The band edge of a layered potential

(a) A particle on the line has H = −d²/dx² + V (ħ²/2m = 1). V is periodic, and each period has layers of widths w = (1/4, 1/2, 1/4, 1/2) and heights h = (0, 4, 8, 4). Enclose the bottom E₀ of the spectrum.
(b) As in (a), with h = (0, 4, 8, 16).

Bounds are rounded outwards (lower ones down, upper ones up), the free gap is rounded down, and the rank-one test's sum is rounded up. Percentages come from the rounded numbers as printed.

(a) The bottom belongs to a periodic function, and H ≥ V + W′ − W² for any W. The mean of V is μ = (2 + 2 + 2)/(3/2) = 4, an upper bound. With W′ = μ − V, W passes the interfaces at 0, 1, 1, 0, 0 plus a constant, so centring it gives E₀ ≥ 4 − (1/2)² = 15/4 = 3.75.

On one period −d²/dx² ≥ Δ(1 − |1⟩⟨1|), with Δ ≤ 4π²/(Σw)², the free gap, and |1⟩ the normalized constant. By Cauchy–Schwarz, H ≥ E if E < Δ and Σw/(h + Δ − E) ≤ Σw/Δ. Here 16π²/9 > 17 = Δ, and E = 11/3 passes the rank-one test: 3/160 + 3/104 + 3/256 + 3/104 ≤ 0.088162 ≤ 3/34. So E₀ ≥ 11/3 > 3.6666.

For an upper bound let g be periodic with mean zero and g″ = V − μ, so that ∫Vg = −∫g′². At depth t in each layer, the first-order correction is
  g = 1/8 + t/2 − 2t²: ∫g′² = 1/48, ∫g² = 41/7680
  g = 1/8 − t/2: ∫g′² = 1/8, ∫g² = 1/384
  g = −1/8 − t/2 + 2t²: ∫g′² = 1/48, ∫g² = 41/7680
  g = t/2 − 1/8: ∫g′² = 1/8, ∫g² = 1/384
In all ∫g′² = 7/24, ∫g² = 61/3840 and ∫(V − μ)g² = 0. So 1 + g gives E₀ ≤ 4 + (−7/24)/(3/2 + 61/3840) = 22164/5821 < 3.8076.

So 3.7500 ≤ E₀ ≤ 3.8076, a gap of 30% of the depth below V's mean (0.193). Numerically (uncertified) E₀ ≈ 3.80678. On the same scale the lower bounds 3.7500 and 3.6666 miss it by 29% and 73%, and the upper bounds 4.0000 and 3.8076 by 100% and 0.42%.

(b) The mean of V is μ = (2 + 2 + 8)/(3/2) = 8, an upper bound. With W′ = μ − V, W passes the interfaces at 0, 2, 4, 4, 0 plus a constant, so centring it gives E₀ ≥ 8 − 2² = 4.

Here 16π²/9 > 17 = Δ, and E = 6 passes the rank-one test: 1/44 + 1/30 + 1/76 + 1/54 ≤ 0.08774 ≤ 3/34. So E₀ ≥ 6.

At depth t in each layer, the first-order correction is
  g = −1/24 + 5t/2 − 4t²: ∫g′² = 31/48, ∫g² = 17/1440
  g = 1/3 + t/2 − 2t²: ∫g′² = 7/24, ∫g² = 11/240
  g = 1/12 − 3t/2: ∫g′² = 9/16, ∫g² = 13/2304
  g = −7/24 − 3t/2 + 4t²: ∫g′² = 19/24, ∫g² = 39/640
In all ∫g′² = 55/24, ∫g² = 159/1280 and ∫(V − μ)g² = 151/720. So 1 + (4/5)g gives E₀ ≤ 8 + (−11/5 + 151/1125)/(3/2 + 159/2000) < 6.693.

So 6.000 ≤ E₀ ≤ 6.693, a gap of 52% of the depth below V's mean (1.33). Numerically (uncertified) E₀ ≈ 6.6735. On the same scale the lower bounds 4.000 and 6.000 miss it by 201% and 51%, and the upper bounds 8.000 and 6.693 by 100% and 1.5%.